Matching powers in a factorization for a sextic double well

(a) A particle on the line has H = −d²/dx² + V with V = 9x⁶/4 + 3x³/2 − 9x²/2 (ħ²/2m = 1). E₀ is its lowest energy. Choose the factorization so as to cancel as much of V as possible. Does it give E₀ exactly?
(b) As in (a), with V = 9x⁶/4 + 9x³/2 − 9x²/2.
(c) As in (a), with V = 9x⁶/4 + 9x³ − 9x²/2.

Bounds are rounded outwards (lower ones down, upper ones up). Percentages come from the rounded numbers as printed.

(a) For real W(x), integrating ‖ψ′ + Wψ‖² by parts gives H = A†A + U, with A = d/dx + W and U = V + W′ − W². As A†A ≥ 0, E₀ ≥ inf U, and a number lies under U if the difference can be written with no negative term. Take W = ax³ + bx² + kx + s, and cancel the coefficients in U of
  x⁶: 9/4 − a² = 0, take a = 3/2
  x⁵: −2ab = −3b = 0, so b = 0
  x⁴: −2ak − b² = −3k = 0, so k = 0
  x³: −2as − 2bk + 3/2 = 3/2 − 3s = 0, so s = 1/2

With W = 3x³/2 + 1/2,
  W′ = 9x²/2 and W² = 9x⁶/4 + 3x³/2 + 1/4
  U = −1/4
is constant. A annihilates χ = exp(−∫W), and χ = e^(−3x⁴/8 − x/2) has finite energy. So E₀ = −1/4 exactly.

For comparison: take ψ = φ = e^(−3(x + 1/2)²/2), so that ψ′/φ = −3x − 3/2. Averaging over the normalized φ², x is Gaussian with mean −1/2 and variance 1/6, so ⟨x⟩ = −1/2, ⟨x²⟩ = 5/12, ⟨x³⟩ = −3/8 and ⟨x⁶⟩ = 319/576. Then
  kinetic = ⟨9x² + 9x + 9/4⟩ = 15/4 − 9/2 + 9/4 = 3/2
  potential = ⟨9x⁶/4 + 3x³/2 − 9x²/2⟩ = 319/256 − 9/16 − 15/8 = −305/256
and E₀ ≤ 3/2 − 305/256 = 79/256 < 0.31. That is too high by 16% of the zero-point energy (3.50).

(b) Take W = ax³ + bx² + kx + s, and cancel the coefficients in U of
  x⁶: 9/4 − a² = 0, take a = 3/2
  x⁵: −2ab = −3b = 0, so b = 0
  x⁴: −2ak − b² = −3k = 0, so k = 0
  x³: −2as − 2bk + 9/2 = 9/2 − 3s = 0, so s = 3/2

With W = 3x³/2 + 3/2,
  W′ = 9x²/2 and W² = 9x⁶/4 + 9x³/2 + 9/4
  U = −9/4
is constant. A annihilates χ = exp(−∫W), and χ = e^(−3x⁴/8 − 3x/2) has finite energy. So E₀ = −9/4 exactly.

For comparison: take ψ = φ = e^(−3(x + 1)²), so that ψ′/φ = −6x − 6. Averaging over the normalized φ², x is Gaussian with mean −1 and variance 1/12, so ⟨x⟩ = −1, ⟨x²⟩ = 13/12, ⟨x³⟩ = −5/4 and ⟨x⁶⟩ = 1481/576. Then
  kinetic = ⟨36x² + 72x + 36⟩ = 39 − 72 + 36 = 3
  potential = ⟨9x⁶/4 + 9x³/2 − 9x²/2⟩ = 1481/256 − 45/8 − 39/8 = −1207/256
and E₀ ≤ 3 − 1207/256 = −439/256 < −1.71. That is too high by 10% of the zero-point energy (5.35).

(c) Take W = ax³ + bx² + kx + s, and cancel the coefficients in U of
  x⁶: 9/4 − a² = 0, take a = 3/2
  x⁵: −2ab = −3b = 0, so b = 0
  x⁴: −2ak − b² = −3k = 0, so k = 0
  x³: −2as − 2bk + 9 = 9 − 3s = 0, so s = 3

With W = 3x³/2 + 3,
  W′ = 9x²/2 and W² = 9x⁶/4 + 9x³ + 9
  U = −9
is constant. A annihilates χ = exp(−∫W), and χ = e^(−3x⁴/8 − 3x) has finite energy. So E₀ = −9 exactly.

For comparison: take ψ = φ = e^(−15(x + 6/5)²/4), so that ψ′/φ = −15x/2 − 9. Averaging over the normalized φ², x is Gaussian with mean −6/5 and variance 1/15, so ⟨x⟩ = −6/5, ⟨x²⟩ = 113/75, ⟨x³⟩ = −246/125 and ⟨x⁶⟩ = 752629/140625. Then
  kinetic = ⟨225x²/4 + 135x + 81⟩ = 339/4 − 162 + 81 = 15/4
  potential = ⟨9x⁶/4 + 9x³ − 9x²/2⟩ = 752629/62500 − 2214/125 − 339/50 = −778121/62500
and E₀ ≤ 15/4 − 778121/62500 < −8.699. That is too high by 3.9% of the zero-point energy (7.73).